Beyond T2 with three-electron density matrices: H₂AlOH with Al–O at 3.3 Å, (8e, 7o)

The model geometry is planar C2v, with these bond lengths in Å: Al–O 1.67; O–H1 0.95; Al–H2, Al–H3 1.59. Angles: Al–O–H1 180°, H2–Al–O 119°. From there Al–O is set to 3.3 Å, the pieces moving rigidly. H is the Coulomb Hamiltonian of 8 electrons in the 7 natural orbitals of a ¹A₁ CASSCF/cc-pVDZ solution, with 8 inner orbitals (5 a₁, 1 b₁, 2 b₂) kept full. This finite model is defined by its integrals in double precision, and its lower bounds say nothing about the continuum.

Orbitals (C2v labels; main atomic weights; outer means beyond the valence shells):
1 (b₂): O 2p
2 (a₁): mainly s; O 2s 85%, H1 1s 14%
3 (a₁): σ(Al–O, O–H1); O 2p 71%, H1 1s 21%
4 (b₁): O 2pπ
5 (b₁): partly outer O p
6 (a₁): σ*(Al–O, O–H1); H1 1s 32%, O 2p 23%, non-valence 26%
7 (a₁): partly outer O s

The determinant Φ with occupations |2222000⟩ lies at −318.3053 hartree. E is H's lowest singlet eigenvalue, in millihartree (mEh) from there, and −E will be called the correlation energy. How much of the gap that the two-electron conditions leave do the four three-electron conditions close, and which of them matter?

Energy bounds are rounded outwards (lower ones down, upper ones up). The gaps and percentages that follow come from the printed numbers, except the last sentence's shares, which are rounded to add up to 100%.

⟨H⟩ is linear in the one- and two-electron density matrices (the moments), so its minimum under conditions that every state obeys is a lower bound, here certified in interval arithmetic. The minimizing moments are called the optimum. With annihilators a, occupations n = a†a and their total N, ⟨B†B⟩ ≥ 0 for any linear combination B of monomials aa (D), a†a† (Q) or a†a (G). For aaa (T1) or a†aa (T2), the three-electron terms cancel in ⟨B†B + BB†⟩ ≥ 0. The moments are spin-invariant, and obey the sum rules ⟨X(N − 8)⟩ = ⟨XS_z⟩ = 0 for X = 1 or a†a.

Full CI (152 ¹A₁ functions) gives a state Ψ with the leading weights |2222000⟩ 0.965, |2211110⟩ 0.0087, |2220200⟩ 0.0067, |2202020⟩ 0.0060, |2121101⟩ 0.0045, |2112011⟩ 0.0044. Ψ proves E ≤ −85.6722 and is numerically exact, so a lower bound's gap to that is its own slack. With two-electron moments alone:
conditions | E ≥ | gap | gap over −E | seconds
DQG | −91.99 | 6.3178 | 7.4% | 0.08
DQG+T1 | −87.74 | 2.0678 | 2.4% | 0.2
DQG+T1+T2 | −85.957 | 0.2848 | 0.33% | 0.8

T1 and T2 each ask only that a sum of two squares be positive. With three-electron moments as further unknowns, each square can be held positive alone: ⟨B†B⟩ ≥ 0 for B of type aaa (D3) and a†a†a† (Q3), which add up to T1, and a†aa (E3) and a†a†a (F3), which add up to T2. The sum rules, now also with X = a†a†aa, tie the 56 electron triples to the 28 pairs. The unknowns grow from 245 to 2,255, and the new conditions are matrices of these sizes, by spatial symmetry.
operators | a₁ | a₂ | b₁ | b₂
D3, Q3, spin 1/2 | 40 | 16 | 36 | 20
D3, Q3, spin 3/2 | 8 | 8 | 12 | 7
E3, F3, spin 1/2 | 124 | 48 | 110 | 61
E3, F3, spin 3/2 | 48 | 24 | 48 | 27

Each line below adds some of them to DQG+T1+T2. An eigenvalue is the least value of a condition's mean square over B with coefficients of norm 1, and the last column has those below −10⁻⁵ of the conditions left out, at the optimum found. That optimum is uncertified. Its three-electron moments do not enter ⟨H⟩ and need not be unique, so one violated inequality can sometimes be mended at no cost, even where the whole condition cannot.
added | E ≥ | gap over −E | share of the DQG+T1+T2 gap closed | seconds | eigenvalues
D3 and Q3 | −85.957 | 0.33% | 0% | 19 | E3 −0.0021, F3 −0.0022
E3 | −85.7225 | 0.059% | 82% | 24 | Q3 −0.00028, F3 −0.00039
F3 | −85.6966 | 0.028% | 91% | 28 | D3 −0.00007, E3 −0.00017
E3 and F3 | −85.6782 | 0.0070% | 98% | 20 | –
all four | −85.6782 | 0.0070% | 98% | 23 | –

With D3 and Q3, the optimum violates F3, for example on orbitals 1 [O 2p], 5 [partly outer O p] and 7 [partly outer O s]. Take B₁ = a†₁↑a†₅↑a₇↓ and B₂ = a†₁↑a†₇↑a₅↓.
rounded mean of | Ψ | optimum
B₁†B₁ = (1−n₁↑)(1−n₅↑)n₇↓ = n₇↓ − n₁↑n₇↓ − n₅↑n₇↓ + n₁↑n₅↑n₇↓ | 0.000279 | 0.000274
B₂†B₂ = (1−n₁↑)n₅↓(1−n₇↑) | 0.000037 | 0.000010
B₁†B₂ = −(1−n₁↑)a†₇↑a†₇↓a₅↓a₅↑ | −0.000100 | −0.000116
In the last column the cross term's size exceeds the Cauchy–Schwarz limit √(0.000274×0.000010) = 0.000052. For B = B₁ + 2B₂, ⟨B†B⟩ = 0.000274 + 4×0.000010 − 4×0.000116 = −0.000150, against 0.000027 in Ψ. T2 lets this pass, because the optimum's ⟨BB†⟩ is about 0.022, which makes up for it. Imposing this 2×2 block alone gains next to nothing.

With E3, the optimum violates F3, for example on orbitals 1 [O 2p], 2 [mainly s] and 4 [O 2pπ]. Take B₁ = a†₁↑a†₄↑a₂↓ and B₂ = a†₁↑a†₂↑a₄↓.
rounded mean of | Ψ | optimum
B₁†B₁ = (1−n₁↑)n₂↓(1−n₄↑) = n₂↓ − n₁↑n₂↓ − n₂↓n₄↑ + n₁↑n₂↓n₄↑ | 0.00001 | −0.00002
B₂†B₂ = (1−n₁↑)(1−n₂↑)n₄↓ | 0.00000 | −0.00002
B₁†B₂ = −(1−n₁↑)a†₂↑a†₂↓a₄↓a₄↑ | 0.00000 | 0.00013
The last column's −0.00002 for B₁ is already impossible, and the cross term makes it worse. For B = B₁ − B₂, ⟨B†B⟩ = −0.00002 − 0.00002 − 2×0.00013 = −0.00030, against 0.00001 in Ψ. T2 lets this pass, because the optimum's ⟨BB†⟩ is about 0.021, which makes up for it. Imposing this 2×2 block alone gives E ≥ −85.7220, closing 1.0% of the gap of that rung.

With F3, the optimum violates E3, for example on orbitals 2 [mainly s], 3 [σ(Al–O, O–H1)], 4 [O 2pπ], 5 [partly outer O p], 6 [σ*(Al–O, O–H1)] and 7 [partly outer O s]. Take B₁ = a†₄↓a₆↑a₂↑, B₂ = a†₂↓a₅↑a₃↑, B₃ = a†₇↓a₆↑a₅↑ and B₄ = a†₅↓a₇↑a₆↑.
rounded mean of | Ψ | optimum
B₁†B₁ = n₂↑(1−n₄↓)n₆↑ = n₂↑n₆↑ − n₂↑n₄↓n₆↑ | 0.003024 | 0.003033
B₂†B₂ = (1−n₂↓)n₃↑n₅↑ | 0.001761 | 0.001763
B₃†B₃ = n₅↑n₆↑(1−n₇↓) | 0.001716 | 0.001706
B₄†B₄ = (1−n₅↓)n₆↑n₇↑ | 0.000445 | 0.000434
B₁†B₂ = a†₂↑a†₆↑a₄↓a†₂↓a₅↑a₃↑ = −a†₂↑a†₂↓a†₆↑a₅↑a₄↓a₃↑ | 0.000665 | 0.000663
B₁†B₃ = n₆↑a†₂↑a†₇↓a₅↑a₄↓ | −0.000018 | −0.000022
B₁†B₄ = −n₆↑a†₂↑a†₅↓a₇↑a₄↓ | −0.001111 | −0.001113
B₂†B₃ = −n₅↑a†₃↑a†₇↓a₆↑a₂↓ | 0.001604 | 0.001607
B₂†B₄ = a†₃↑a†₅↑a₂↓a†₅↓a₇↑a₆↑ = −a†₃↑a†₅↑a†₅↓a₇↑a₆↑a₂↓ | −0.000240 | −0.000233
B₃†B₄ = n₆↑a†₅↑a†₅↓a₇↓a₇↑ | 0.000040 | 0.000085
For B = B₁ + 2B₂ − 2B₃ + 4B₄, the last column gives ⟨B†B⟩ = 0.003033 + 4×0.001763 + 4×0.001706 + 16×0.000434 + 4×0.000663 + 4×0.000022 − 8×0.001113 − 8×0.001607 − 16×0.000233 − 16×0.000085 = −0.000255, against 0.000584 in Ψ. T2 lets this pass, because the optimum's ⟨BB†⟩ is about 0.11, which makes up for it. Imposing this 4×4 block alone gains next to nothing.

The optima can be compared with Ψ. In this selection, n with no arrow counts both spins, and S is an orbital's spin.
rounded mean of | Ψ | all four | DQG+T1+T2 | DQG
n₁ | 1.999 | 1.999 | 1.999 | 1.998
n₂ | 1.988 | 1.988 | 1.988 | 1.986
n₃ | 1.972 | 1.972 | 1.972 | 1.970
n₄ | 1.971 | 1.971 | 1.971 | 1.968
n₅ | 0.029 | 0.029 | 0.029 | 0.032
n₆ | 0.027 | 0.027 | 0.028 | 0.031
n₇ | 0.014 | 0.014 | 0.015 | 0.016
a†₅↑a†₅↓a₄↓a₄↑ | −0.083 | −0.083 | −0.083 | −0.089
a†₆↑a†₆↓a₃↓a₃↑ | −0.078 | −0.078 | −0.078 | −0.084
a†₇↑a†₇↓a₃↓a₃↑ | −0.028 | −0.028 | −0.028 | −0.047
S₄·S₅ | −0.009 | −0.009 | −0.008 | −0.008
S₃·S₆ | −0.008 | −0.008 | −0.008 | −0.008

So −85.6782 ≤ E ≤ −85.6722. The three-electron conditions divide the gap by about 0.2848/0.0060 = 47, for 29 times the run time. What is left is the sum of the certificate's squares in Ψ. In the one found, before rounding, F3 holds 58%, E3 holds 40% and the others 2%.